Adsorbed layer on the stuffed honeycomb lattice, with a hard core, V₂, V₂′, ε_A and ε_B

The infinite stuffed honeycomb lattice consists of the integer points (x, y), of type A where x − y is divisible by 3 and B elsewhere, with metric R² = x² + xy + y². Each site has an occupation n = 0 or 1, and H = Σ V nᵢnⱼ, counting each pair once, with couplings labelled by symmetry class. No two particles may form a pair of class 1 or 1′. A particle also costs ε_A on type A and ε_B on type B. The particles model adatoms on the top (A) and hollow (B) sites of a close-packed layer, ignoring any lower symmetry of the substrate.

class | R² | example | pairs per site
1 | 1 | (0,0) to (1,0), A–B | 2
1′ | 1 | (1,0) to (0,1), B–B | 1
2 | 3 | (2,0) to (0,1), B–B | 2
2′ | 3 | (0,0) to (1,1), A–A | 1

Bound the least energy per site E₀ at each coverage θ from 0 to close packing, for (V₂, V₂′, ε_A, ε_B) = (4, 3, 0, 1), (12, 13, 2, 0), (12, 6, 1, 0), (1, 1, 0, 0), (6, 5, 0, 0) and (4, 1, 0, 4).

With spatial averages θ = ⟨n⟩ and P = ⟨nᵢnⱼ⟩, the energy per site is E = 2V₂P₂ + V₂′P₂′ + (1/3)ε_A θ_A + (2/3)ε_B θ_B. An inequality that holds in every state of a small cluster can be averaged over all the cluster's symmetry images. That makes it a linear constraint on these moments in any configuration, periodic or not. Below, a, b, c, … are the values on a cluster's sites, in order, and brackets give the classes of their pairs. Coexisting domains of two structures attain the chord between their points (θ, E). Kanamori's method proves a chord to be E₀ by writing E minus the chord as a sum of nonnegative terms. Overall θ = (θ_A + 2θ_B)/3.

For (4, 3, 0, 1), E = (2/3)θ_B + 8P₂ + 3P₂′. A search of periodic cells suggests these structures, with moments (θ_A, θ_B, P₂, P₂′):
I: the empty lattice; (0, 0, 0, 0); θ = 0, E = 0
II: particles only at (0,0), with periods (3,0), (0,3) (9-site √3×√3 cell); (1/3, 0, 0, 0); θ = 1/9, E = 0
III: particles only at (0,0), (2,0), (0,2), with periods (2,2), (−2,4) (12-site 2×2 cell); (1/4, 1/4, 0, 0); θ = 1/4, E = 1/6
IV: particles on type A and vacancies on type B; (1, 0, 0, 1); θ = 1/3, E = 3

Chord I–II is exact, as E = (2/3)θ_B + 8P₂ + 3P₂′ ≥ 0.
On the centred triangle a (2,−1), b (0,0), c (1,0), d (1,1) [types AABA; ac, bc, cd excluded; ab, ad, bd in class 2′], the integer N = a+b+c+d has ⟨N⟩ = 3θ_A + θ_B and ⟨N²⟩ = 3θ_A + θ_B + 6P₂′, so (N−1)(N−2) ≥ 0 gives L₁ = 1 − 3θ_A − θ_B + 3P₂′ ≥ 0.
Chord II–III is exact, as E − ((6/5)θ − 2/15) = (2/15)L₁ + 8P₂ + (13/5)P₂′ ≥ 0.
On the rhombus a (0,0), b (1,0), c (0,1), d (1,1) [types ABBA; ab, ac, bc, bd, cd excluded; ad in 2′], N = a+b+c+d has ⟨N⟩ = 2θ_A + 2θ_B and ⟨N²⟩ = 2θ_A + 2θ_B + 2P₂′, so (N−1)(N−2) ≥ 0 gives L₂ = 1 − 2θ_A − 2θ_B + P₂′ ≥ 0.
On the rhombus a (0,0), b (1,0), c (−1,1), d (0,1) [types ABBB; ab, ac, ad, bd, cd excluded; bc in 2], N = a+b+c+d has ⟨N⟩ = θ_A + 3θ_B and ⟨N²⟩ = θ_A + 3θ_B + 2P₂, so (N−1)(N−2) ≥ 0 gives L₃ = 1 − θ_A − 3θ_B + P₂ ≥ 0.
Chord III–IV is exact, as E − (34θ − 25/3) = 3L₂ + (16/3)L₃ + (8/3)P₂ ≥ 0.
On (2,0), (0,1) [types BB; in class 2], L₄ = ⟨b(1−a)⟩ = θ_B − P₂ ≥ 0.
Also 1/3 − θ = (1/3)L₃ + (1/3)L₄, so IV is close-packed.

So at chemical potential μ the ground state has θ = 1/9 for 0 < μ < 6/5 and θ = 1/4 for 6/5 < μ < 34. A linear program at fixed θ also bounds E₀, starting from the range that the one-site moments leave each term alone (Fréchet's inequalities). The table gives its bound at the θ of II, III and IV as larger clusters are admitted, and the worst gap there, relative to |E| = 3 of IV.

θ | 1/9 | 1/4 | 1/3 | gap
each term alone (Fréchet) | 0 | 1/12 | 1/6 | 94%
plus L on ≤ 4 sites | 0 | 1/6 | 3 | 0

For (12, 13, 2, 0), E = (2/3)θ_A + 24P₂ + 13P₂′. The candidates are:
I: θ = 0, E = 0
V: particles only at (0,1), (2,1), with periods (2,2), (−2,4) (12-site 2×2 cell); (0, 1/4, 0, 0); θ = 1/6, E = 0
III: θ = 1/4, E = 1/6
VI: particles only where x − y ≡ 2 mod 3 (3-site cell); (0, 1/2, 1/2, 0); θ = 1/3, E = 12

Chord I–V is exact, as E = (2/3)θ_A + 24P₂ + 13P₂′ ≥ 0.
On the centred triangle a (1,−1), b (1,0), c (2,0), d (0,1) [types BBBB; ab, bc, bd excluded; ac, ad, cd in 2], N = a+b+c+d has ⟨N⟩ = 4θ_B and ⟨N²⟩ = 4θ_B + 6P₂, so (N−1)(N−2) ≥ 0 gives L₅ = 1 − 4θ_B + 3P₂ ≥ 0.
Chord V–III is exact, as E − (2θ − 1/3) = (1/3)L₅ + 23P₂ + 13P₂′ ≥ 0.
Chord III–VI is exact, as E − (142θ − 106/3) = (34/3)L₂ + 24L₃ + (5/3)P₂′ ≥ 0.
So θ = 1/6 for 0 < μ < 2 and θ = 1/4 for 2 < μ < 142. At θ = 1/3 the linear program's bound, with Fréchet's inequalities always kept, drops from 12 to 199/21 without L₂ and 41/6 without L₃. No other single L matters there.

For (12, 6, 1, 0), E = (1/3)θ_A + 24P₂ + 6P₂′. The candidates are:
I: θ = 0, E = 0
V: θ = 1/6, E = 0
III: θ = 1/4, E = 1/12
IV: θ = 1/3, E = 19/3

Chord I–V is exact, as E = (1/3)θ_A + 24P₂ + 6P₂′ ≥ 0.
Chord V–III is exact, as E − (θ − 1/6) = (1/6)L₅ + (47/2)P₂ + 6P₂′ ≥ 0.
Chord III–IV is exact, as E − (75θ − 56/3) = 6L₂ + (38/3)L₃ + (34/3)P₂ ≥ 0.
So θ = 1/6 for 0 < μ < 1 and θ = 1/4 for 1 < μ < 75. At θ = 1/3 the linear program's bound drops from 19/3 to 131/21 without L₂ and 19/6 without L₃. No other single L matters there.

For (1, 1, 0, 0), E = 2P₂ + P₂′. The candidates are:
I: θ = 0, E = 0
III: θ = 1/4, E = 0
VI: θ = 1/3, E = 1

Chord I–III is exact, as E = 2P₂ + P₂′ ≥ 0.
Chord III–VI is exact, as E − (12θ − 3) = L₂ + 2L₃ ≥ 0.
So θ = 1/4 for 0 < μ < 12. At θ = 1/3 the linear program's bound drops from 1 to 5/7 without L₂ and 1/2 without L₃. No other single L matters there.

For (6, 5, 0, 0), E = 12P₂ + 5P₂′. The candidates are:
I: θ = 0, E = 0
III: θ = 1/4, E = 0
IV: θ = 1/3, E = 5

Chord I–III is exact, as E = 12P₂ + 5P₂′ ≥ 0.
Chord III–IV is exact, as E − (60θ − 15) = 5L₂ + 10L₃ + 2P₂ ≥ 0.
So θ = 1/4 for 0 < μ < 60. At θ = 1/3 the linear program's bound drops from 5 to 27/7 without L₂ and 5/2 without L₃. No other single L matters there.

For (4, 1, 0, 4), E = (8/3)θ_B + 8P₂ + P₂′. The candidates are:
I: θ = 0, E = 0
II: θ = 1/9, E = 0
VII: particles only at (0,0), (2,2), with periods (3,0), (0,3) (9-site √3×√3 cell); (2/3, 0, 0, 1/3); θ = 2/9, E = 1/3
IV: θ = 1/3, E = 1

Chord I–II is exact, as E = (8/3)θ_B + 8P₂ + P₂′ ≥ 0.
Chord II–VII is exact, as E − (3θ − 1/3) = (1/3)L₁ + θ_B + 8P₂ ≥ 0.
Chord VII–IV is exact, as E − (6θ − 1) = L₂ + (2/3)θ_B + 8P₂ ≥ 0.
So θ = 1/9 for 0 < μ < 3 and θ = 2/9 for 3 < μ < 6.

The searches whose results were kept took under 0.01 s, with candidate clusters and inequalities already listed.